Power iteration with two-sided bounds for two electrons on a triangle with three tails

The bonds ⟨ij⟩ are 1–2, 1–3, 1–4, 2–3, 2–5, 3–6. An up and a down electron hop with amplitude −t, and have energy U on the same site and V on bonded sites. Enclose the lowest eigenvalue E₀ for
  (a) t = 3; U = −2; V = −2
  (b) t = 1; U = 8; V = 2
  (c) t = 1; U = 6; V = 3
  (d) t = 3; U = −4; V = −1

Bounds are rounded outwards (lower ones down, upper ones up). Percentages come from the rounded numbers as printed.

(a) Let ψ depend on the particles' sites, in the order named. No off-diagonal element is positive, so by Perron–Frobenius some ground state is nonnegative and has every symmetry. Up to the site permutations (1 2 3)(4 5 6) and (1 2)(4 5), and exchanging the electrons, the amplitudes (with their weights) are ψ₁ on [1,1] (3), ψ₂ on [1,2] (6), ψ₃ on [1,4] (6), ψ₄ on [1,5] (12), ψ₅ on [4,4] (3), ψ₆ on [4,5] (6). The weight w counts the configurations that share an amplitude. H is symmetric for the squared norm Σ wψ², and ⟨H⟩ = Σ wψ(Hψ)/Σ wψ². On the amplitudes, H acts as
  (Hψ)₁ = −2ψ₁ − 12ψ₂ − 6ψ₃
  (Hψ)₂ = −6ψ₁ − 8ψ₂ − 6ψ₄
  (Hψ)₃ = −3ψ₁ − 2ψ₃ − 6ψ₄ − 3ψ₅
  (Hψ)₄ = −3ψ₂ − 3ψ₃ − 3ψ₄ − 3ψ₆
  (Hψ)₅ = −6ψ₃ − 2ψ₅
  (Hψ)₆ = −6ψ₄

For any positive ψ, E₀ lies between the least and the greatest ratio Hψ/ψ (Collatz–Wielandt), taken entry by entry. A well-chosen constant minus H amplifies the ground state. Apply −1 − H repeatedly, removing common factors. Each row gives valid bounds, rounded outwards, with the first entry that sets each, and the best are kept:
ψ | Hψ | least ratio | greatest ratio
(1, 1, 1, 1, 1, 1) | (−20, −20, −14, −12, −8, −6) | −20.0000 (ψ₁) | −6.0000 (ψ₆)
(19, 19, 13, 11, 7, 5) | (−344, −332, −170, −144, −92, −66) | −18.1053 (ψ₁) | −13.0769 (ψ₃)
(325, 313, 157, 133, 85, 61) | (−5348, −5252, −2342, −1992, −1112, −798) | −16.7796 (ψ₂) | −13.0819 (ψ₆)
The last ψ has ⟨H⟩ = −21038580/1308852 ≤ −16.0740.

Hence −16.7796 ≤ E₀ ≤ −16.0740, a gap of 5.0% of the trial energy's depth below the best unsymmetrized configuration (at −2). Numerically (uncertified) E₀ ≈ −16.1747, so the lower bound has 86% of the slack.

(b) Now
  (Hψ)₁ = 8ψ₁ − 4ψ₂ − 2ψ₃
  (Hψ)₂ = −2ψ₁ − 2ψ₄
  (Hψ)₃ = −ψ₁ + 2ψ₃ − 2ψ₄ − ψ₅
  (Hψ)₄ = −ψ₂ − ψ₃ − ψ₄ − ψ₆
  (Hψ)₅ = −2ψ₃ + 8ψ₅
  (Hψ)₆ = −2ψ₄

Apply 7 − H repeatedly:
ψ | Hψ | least ratio | greatest ratio
(1, 1, 1, 1, 1, 1) | (2, −4, −2, −4, 6, −2) | −4.0000 (ψ₂) | 6.0000 (ψ₅)
(5, 11, 9, 11, 1, 9) | (−22, −32, −10, −40, −10, −22) | −10.0000 (ψ₅) | −1.1111 (ψ₃)
(57, 109, 73, 117, 17, 85) | (−126, −348, −162, −384, −10, −234) | −3.2821 (ψ₄) | −0.5882 (ψ₅)
The last ψ has ⟨H⟩ = (−21546 − 227592 − 70956 − 539136 − 510 − 119340)/(9747 + 71286 + 31974 + 164268 + 867 + 43350) ≤ −3.0454.

Hence −3.2821 ≤ E₀ ≤ −3.0454, a gap of 7.8% of the trial energy's depth below the best unsymmetrized configuration (at 0). Numerically E₀ ≈ −3.0732, so the lower bound has 88% of the slack.

(c) Now
  (Hψ)₁ = 6ψ₁ − 4ψ₂ − 2ψ₃
  (Hψ)₂ = −2ψ₁ + ψ₂ − 2ψ₄
  (Hψ)₃ = −ψ₁ + 3ψ₃ − 2ψ₄ − ψ₅
  (Hψ)₄ = −ψ₂ − ψ₃ − ψ₄ − ψ₆
  (Hψ)₅ = −2ψ₃ + 6ψ₅
  (Hψ)₆ = −2ψ₄

Apply 5 − H repeatedly:
ψ | Hψ | least ratio | greatest ratio
(1, 1, 1, 1, 1, 1) | (0, −3, −1, −4, 4, −2) | −4.0000 (ψ₄) | 4.0000 (ψ₅)
(5, 8, 6, 9, 1, 7) | (−14, −20, −6, −30, −6, −18) | −6.0000 (ψ₅) | −1.0000 (ψ₃)
(39, 60, 36, 75, 11, 53) | (−78, −168, −92, −224, −6, −150) | −2.9867 (ψ₄) | −0.5454 (ψ₅)
(273, 468, 272, 599, 61, 415) | (−778, −1276, −716, −1754, −178, −1198) | −2.9283 (ψ₄) | −2.6323 (ψ₃)
The last ψ has ⟨H⟩ = −21012048/7331760 ≤ −2.8658.

Hence −2.9283 ≤ E₀ ≤ −2.8658, a gap of 2.2% of the trial energy's depth below the best unsymmetrized configuration (at 0). Numerically E₀ ≈ −2.8680, so the lower bound has 96% of the slack.

(d) Now
  (Hψ)₁ = −4ψ₁ − 12ψ₂ − 6ψ₃
  (Hψ)₂ = −6ψ₁ − 7ψ₂ − 6ψ₄
  (Hψ)₃ = −3ψ₁ − ψ₃ − 6ψ₄ − 3ψ₅
  (Hψ)₄ = −3ψ₂ − 3ψ₃ − 3ψ₄ − 3ψ₆
  (Hψ)₅ = −6ψ₃ − 4ψ₅
  (Hψ)₆ = −6ψ₄

Apply −1 − H repeatedly:
ψ | Hψ | least ratio | greatest ratio
(1, 1, 1, 1, 1, 1) | (−22, −19, −13, −12, −10, −6) | −22.0000 (ψ₁) | −6.0000 (ψ₆)
(21, 18, 12, 11, 9, 5) | (−372, −318, −168, −138, −108, −66) | −17.7143 (ψ₁) | −12.0000 (ψ₅)
(351, 300, 156, 127, 99, 61) | (−5940, −4968, −2268, −1932, −1332, −762) | −16.9231 (ψ₁) | −12.4918 (ψ₆)
The last ψ has ⟨H⟩ = −20938932/1300896 ≤ −16.0957.

Hence −16.9231 ≤ E₀ ≤ −16.0957, a gap of 6.8% of the trial energy's depth below the best unsymmetrized configuration (at −4). Numerically E₀ ≈ −16.2104, so the lower bound has 86% of the slack.